Free energy of a spin-2 Heisenberg cluster of five sites

Quantum spins a, b, c, d, e of size 2 have H = ΣJ S·S′ = a·b + a·c + a·e + b·c + c·d. With ħ and Boltzmann's constant 1, bound F = −T ln Z at T = 5.

Bounds are rounded outwards (lower ones down, upper ones up), and the gaps between them come from the printed numbers.

There are 5⁵ = 3125 states. With X = S(S + 1) = 6, the means mₙ of Hⁿ over them are m₁ = 0, m₂ = ΣJ²XX′/3 = (5×6²)/3 = 60 and, with one triangle, abc, m₃ = (2/3)ΣΠ(JX) − ΣJ³XX′/6 = (2/3)(216) − 180/6 = 114. Exact integer traces give the next ones as 9336, 45114, 10472328/5, 81828642/5.

Adding angular momenta, (a·b + a·c + b·c) ≥ −9, a·e ≥ −6 and c·d ≥ −6, so H ≥ −21. Parallel spins give the ceiling 20.

Z/3125 is the mean over the spectrum of φ(x) = exp(−(1/5)x), whose derivatives alternate in sign. A Gauss, Radau or Lobatto rule replaces the spectrum by a few weighted nodes with the same first K moments. It fixes none, one or both of those two ends as nodes, and the others are the roots of an orthogonal polynomial. By Hermite's remainder it overestimates Z if it has a node at −21, and otherwise underestimates it.
K = 2: Radau gives (20/167) φ(−21) + (147/167) φ(20/7) ≈ 7.986 + 0.497, so F ≥ −50.927.
   Radau gives (20/23) φ(−3) + (3/23) φ(20) ≈ 1.5845 + 0.0024, so F ≤ −42.544.
K = 3: Lobatto gives 0.059836 φ(−21) + 0.8566 φ(−29/60) + 0.08353 φ(20) ≈ 3.990 + 0.944 + 0.002, so F ≥ −48.219.
   Gauss, from the roots of 10x² − 19x − 600, gives 0.56087 φ(−6.8540) + 0.4391 φ(8.754) ≈ 2.2090 + 0.0762, so F ≤ −44.368.
K = 4: Radau, from the roots of 1403x² − 9105x − 65782, gives 0.024724 φ(−21) + 0.6622 φ(−4.332) + 0.3131 φ(10.82) ≈ 1.649 + 1.575 + 0.036, so F ≥ −46.145.
   Radau, from the roots of 1510x² + 6330x − 63003, gives 0.39226 φ(−8.8870) + 0.5664 φ(4.695) + 0.04134 φ(20) ≈ 2.3200 + 0.2215 + 0.0008, so F ≤ −44.901.
K = 5: Lobatto, from the roots of 156659x² − 10425x − 6858870, gives 0.013115 φ(−21) + 0.50635 φ(−6.5836) + 0.4496 φ(6.650) + 0.03097 φ(20) ≈ 0.8746 + 1.8893 + 0.1189 + 0.0006, so F ≥ −45.531.
   Gauss, from the roots of x³ − 3.72062x² − 148.531x + 109.237, gives 0.24427 φ(−10.87) + 0.59536 φ(0.7249) + 0.16037 φ(13.87) ≈ 2.148 + 0.515 + 0.010, so F ≤ −45.151.
K = 6: Radau, from the roots of x³ − 9.21020x² − 112.905x + 366.625, gives 0.006801 φ(−21) + 0.35359 φ(−8.6754) + 0.5241 φ(2.802) + 0.1155 φ(15.08) ≈ 0.4535 + 2.0046 + 0.2993 + 0.0057, so F ≥ −45.318.
   Radau, from the roots of x³ + 4.5591x² − 113.82x − 236.23, gives 0.15967 φ(−12.268) + 0.5480 φ(−1.986) + 0.2716 φ(9.695) + 0.02070 φ(20) ≈ 1.857 + 0.815 + 0.039 + 0.0004, so F ≤ −45.223.

Twenty traces took 6 s. Gaps are relative to −T ln 3125 − F, which is 5.02 at the last row's midpoint, and K = 11 is skipped.
K | F ≥ | F ≤ | gap
6 | −45.318 | −45.223 | 1.9%
7 | −45.267 | −45.244 | 0.46%
8 | −45.2546 | −45.2501 | 0.090%
9 | −45.25208 | −45.25126 | 0.016%
10 | −45.25164 | −45.25149 | 0.0030%
12 | −45.2515404 | −45.2515371 | 6.6×10⁻⁵%
For the lower bound at K = 6, the bond-by-bond floor −30 gives −45.429, and the floor −17.81 from a certified diagonalization gives −45.290.

The susceptibility has χT = tr M²e^(−H/T)/Z, with M = ΣSᶻ. The same rules bound that trace, on the spectrum weighted by M², and it is divided by the opposite bound on Z. The mean of M² over all states is ΣX/3 = 10, that of M²H is (2/9)ΣJXX′ = 40, and higher powers of H give 804, 8260, 801436/5, 11252212/5. With K = 12:
T | F ≥ | F ≤ | χT ≥ | χT ≤
20 | −162.390 | −162.389 | 8.250 | 8.251
10 | −83.240 | −83.239 | 6.955 | 6.956
5 | −45.252 | −45.251 | 5.303 | 5.304
5/2 | −28.324 | −28.320 | 3.757 | 3.767
5/4 | −21.87 | −21.60 | 2.19 | 3.79